The mixture A₆B₅ in a one-dimensional trap, with contact forces

Six bosons A of mass 2 and five bosons B of mass 1 move in ℝ, each with p²/2m + ½mx² (ħ = ω = 1). A pair at distance r has V = 0.5δ(r) for AA, V = 0.25δ(r) for AB and V = −0.5δ(r) for BB. E is the ground-state energy.

Bounds, including those on the pairs' levels, are rounded outwards (lower ones down, upper ones up). The gap and percentages come from the printed numbers.

The total mass is 12 + 5 = 17. Post's identity makes H − 1/2 a sum of pair terms ½wp² + ½kr² + V, with k = mm′/17 and w = (m + m′)²/(17mm′). For gδ(r) the lowest level is η√(wk), where 2Γ(¾ − η/2)/Γ(¼ − η/2) = −γ and γ = g/(w³k)^¼.
pair | number | k | w | √(wk) | γ | η | level ≥
AA | 15 | 4/17 | 4/17 | 0.2353 | 2.125 | 1.1004 | 0.2589
AB | 30 | 2/17 | 9/34 | 0.1765 | 1.1567 | 0.9318 | 0.1644
BB | 10 | 1/17 | 4/17 | 0.11765 | −3.0052038 | −4.48848 | −0.5281
So E ≥ 0.5 + 15 × 0.2589 + 30 × 0.1644 − 10 × 0.5281 = 4.0345.

The internal kinetic energy of A₆ and B₅ can be reshared, since any normalized mix of pᵢ − P/N, pⱼ − P′/N′ and two species' relative momentum is conjugate to r, with P and P′ their total momenta. A share s from N bosons of total mass M gives like pairs w = 4s/M, and n unlike pairs √w = Σ√(s(N − 1)²/Mn) + √((M + M′)²/17MM′n). A gives 0.73 (was 12/17) to AA and 0.27 (was 5/17) to AB; B gives 0.17 (was 12/17) to AB and 0.83 (was 5/17) to BB (40 ms to optimize).
pair | w, rounded down | √(wk) | γ | η | level ≥
AA | 0.73 × 1/3 ≥ 0.24333 | 0.2393 | 2.0721 | 1.0936 | 0.2616
AB | [√(0.27 × 5/72) + √(0.17 × 8/75) + √(17/1800)]² ≥ 0.13599 | 0.1265 | 1.906 | 1.0707 | 0.1354
BB | 0.83 × 4/5 ≥ 0.66400 | 0.1976 | −1.38024 | −0.8482 | −0.1677
Now E ≥ 0.5 + 15 × 0.2616 + 30 × 0.1354 − 10 × 0.1677 = 6.8090.

From above take exp(−½Σar²), with a = 0.11 for AA, 0.052 for AB and 0.24 for BB. A pair has ⟨r²⟩ = (1/2)R and ⟨δ⟩ = 1/√(πR), where R is its resistance in a network of conductances a. Modes within A have stiffness 6 × 0.11 + 5 × 0.052 = 0.92 and within B have stiffness 6 × 0.052 + 5 × 0.24 = 1.512. Energies are rounded up.
pair | R | (1/4)a(1/m + 1/m′) | (1/4)kR | ⟨V⟩ | all such pairs
AA | 2/0.92 ≈ 2.174 | 0.0275 | 0.1279 | 0.1914 | 5.2020
AB | (5/6)/0.92 + (4/5)/1.512 + 1/1.560 ≈ 2.076 | 0.0195 | 0.0611 | 0.0979 | 5.3550
BB | 2/1.512 ≈ 1.323 | 0.1200 | 0.0195 | −0.2452 | −1.0570
With the centre of mass, E ≤ 10.0000.

So 6.8090 ≤ E ≤ 10.0000. The gap 3.1910 is 39% of the trial state's Σ|⟨V⟩| = 8.26, and resharing closed 47% of Post's. Gaussians of the unrounded widths overshoot the reshared levels by totals of 1.2852 for AA, 1.1993 for AB and 0.6750 for BB, leaving 0.0315 for the trial state's extra kinetic energy and rounding. Repulsion wins, as E is above the free 5.5.

Changing only AB gives:
V for AB | A's share to AB | Post | reshared | upper
−0.25δ(r) | 0.62 | −3.739 | −1.735 | 2.938
0.125δ(r) | 0.2 | 3.137 | 6.116 | 8.455
0.5δ(r) | 0.37 | 5.045 | 7.527 | 12.692